Bounds on the charge gap of [5]radialene in the Hubbard model

The molecule is C₁₀H₁₀, with the SMILES C=C1C(=C)C(=C)C(=C)C1=C. Its 10 carbons, numbered in that order, have one π orbital each, and the 10 bonds are 1–2–3–4, 5–6, 7–8, 9–10, 2–9, 3–5, 5–7 and 7–9. The Hamiltonian is H = −Σ tᵢⱼhᵢⱼ + U Σ nᵢ↑nᵢ↓, where hᵢⱼ = Σσ (c†ᵢσ cⱼσ + h.c.) hops along a bond. The hopping tᵢⱼ is 0.9 on 2–3, 2–9, 3–5, 5–7 and 7–9, and 1.1 on the other bonds, with U = 4.

E(N) is the lowest energy of this finite lattice model with N π electrons and any spin. We bound Δ = E(11) + E(9) − 2E(10), the model's ionization energy less its electron affinity.

Bounds are rounded outwards (lower ones down, upper ones up). Differences and percentages come from the printed numbers.

The Hückel levels are −2.3213, −1.4127 (twice), −0.5910 (twice), 0.5213, 0.8565 (twice) and 2.0473 (twice), so 10 free electrons close a shell below a gap of 1.1123.

energy | N = 9 | N = 10 | N = 11 | second difference
free electrons | −12.0664 | −12.6574 | −12.1361 | 1.1123
least interaction energy | 0 | 0 | 4 | 4
best determinant found (upper bounds) | −5.416 | −4.431 | −1.477 | 1.969
Lanczos vector (upper bounds) | −6.812 | −5.955 | −2.867 | 2.231

The Lanczos vectors have spins 1/2, 0 and 1/2. To prove Δ > 0, lower bounds on E(9) and E(11) must add up to more than 2×(−5.955) = −11.910. For each N we minimize ⟨H⟩ over moments for which ⟨A†B⟩ is a positive semidefinite matrix and ⟨A†(Σnᵢ − N)⟩ = 0, averaging over the 10 permutations of the atoms that preserve H, and verify the dual solution in interval arithmetic. For N = 9 and 11 every multiplet has a member with total Sᶻ = ½, so that is fixed too. Rung 0 draws A and B from 1, cᵢσ, nᵢ, nᵢ↑nᵢ↓, cᵢ↑cᵢ↓ and the spins Sᵢ, and each later rung adds a family, all together with adjoints, spin-rotated images and i ↔ j.

rung | added | most moments | seconds | E(9) ≥ | E(10) ≥ | E(11) ≥ | Δ ≥ | Δ ≤
0 | – | 85 | 0.3 | −12.067 | −12.658 | −8.137 | −8.294 | 15.637
1 | nᵢ↓cᵢ↑ on the 10 atoms | 119 | 0.4 | −7.903 | −6.631 | −3.912 | 0.095 | 3.583
2 | Sᶻᵢcⱼ↑ + S⁻ᵢcⱼ↓ on the 10 bonds | 229 | 0.9 | −7.332 | −6.194 | −3.322 | 1.256 | 2.709
3 | Sᶻᵢcₖ↑ + S⁻ᵢcₖ↓ on the 15 pairs i, k two bonds apart | 525 | 5.5 | −7.209 | −6.045 | −3.210 | 1.491 | 2.411
4 | nᵢcⱼ↑ on the 10 bonds | 758 | 14 | −7.131 | −6.040 | −3.135 | 1.644 | 2.401
5 | c†ⱼ↓cᵢ↑cᵢ↓ on the 10 bonds | 1034 | 21 | −7.049 | −6.019 | −3.049 | 1.812 | 2.359
6 | c†c and cc on all 45 pairs (the D, Q and G conditions) | 1656 | 88 | −7.031 | −6.012 | −3.038 | 1.841 | 2.345

Rung 1 is the first to prove Δ > 0. By the last, 10 electrons are favoured over both 9 and 11 for every chemical potential between −5.955 + 7.031 = 1.076 and −3.038 + 5.955 = 2.917. From rung 2 on, the interaction provably widens the free gap of 1.1123. The last brackets on the three energies are 0.219, 0.057 and 0.171 wide, which makes that on Δ 0.504 wide, or 23% of the trial states' |Δ|.

Rung 6 gives these bounds when it is told less about the sector.

rung 6 with | E(9) ≥ | E(10) ≥ | E(11) ≥ | Δ ≥ | Δ ≤
no condition on Sᶻ | −7.085 | −6.012 | −3.083 | 1.742 | 2.345
only ⟨Σnᵢ⟩ = N | −7.085 | −6.012 | −3.083 | 1.742 | 2.345

These are some of the last rung's uncertified moments, with the symmetry-averaged trial states' in brackets.

moment | N = 9 | N = 10 | N = 11
⟨n₁⟩ | 0.913 (0.906) | 1.000 (1.000) | 1.088 (1.096)
⟨n₂⟩ | 0.887 (0.894) | 1.000 (1.000) | 1.112 (1.104)
Σ⟨nᵢ↑nᵢ↓⟩ | 0.696 (0.758) | 0.976 (0.987) | 1.713 (1.764)

For other values of U rung 6 gives:

U | E(9) | E(10) | E(11) | Δ ≥ | trial Δ | Δ ≤
1 | [−10.273, −10.255] | [−10.387, −10.381] | [−9.338, −9.325] | 1.151 | 1.182 | 1.194
2 | [−8.880, −8.807] | [−8.560, −8.537] | [−6.928, −6.874] | 1.266 | 1.393 | 1.439
8 | [−5.225, −4.889] | [−3.513, −3.454] | [2.796, 3.074] | 4.479 | 5.093 | 5.211
16 | [−3.915, −3.618] | [−1.836, −1.807] | [12.093, 12.364] | 11.792 | 12.360 | 12.418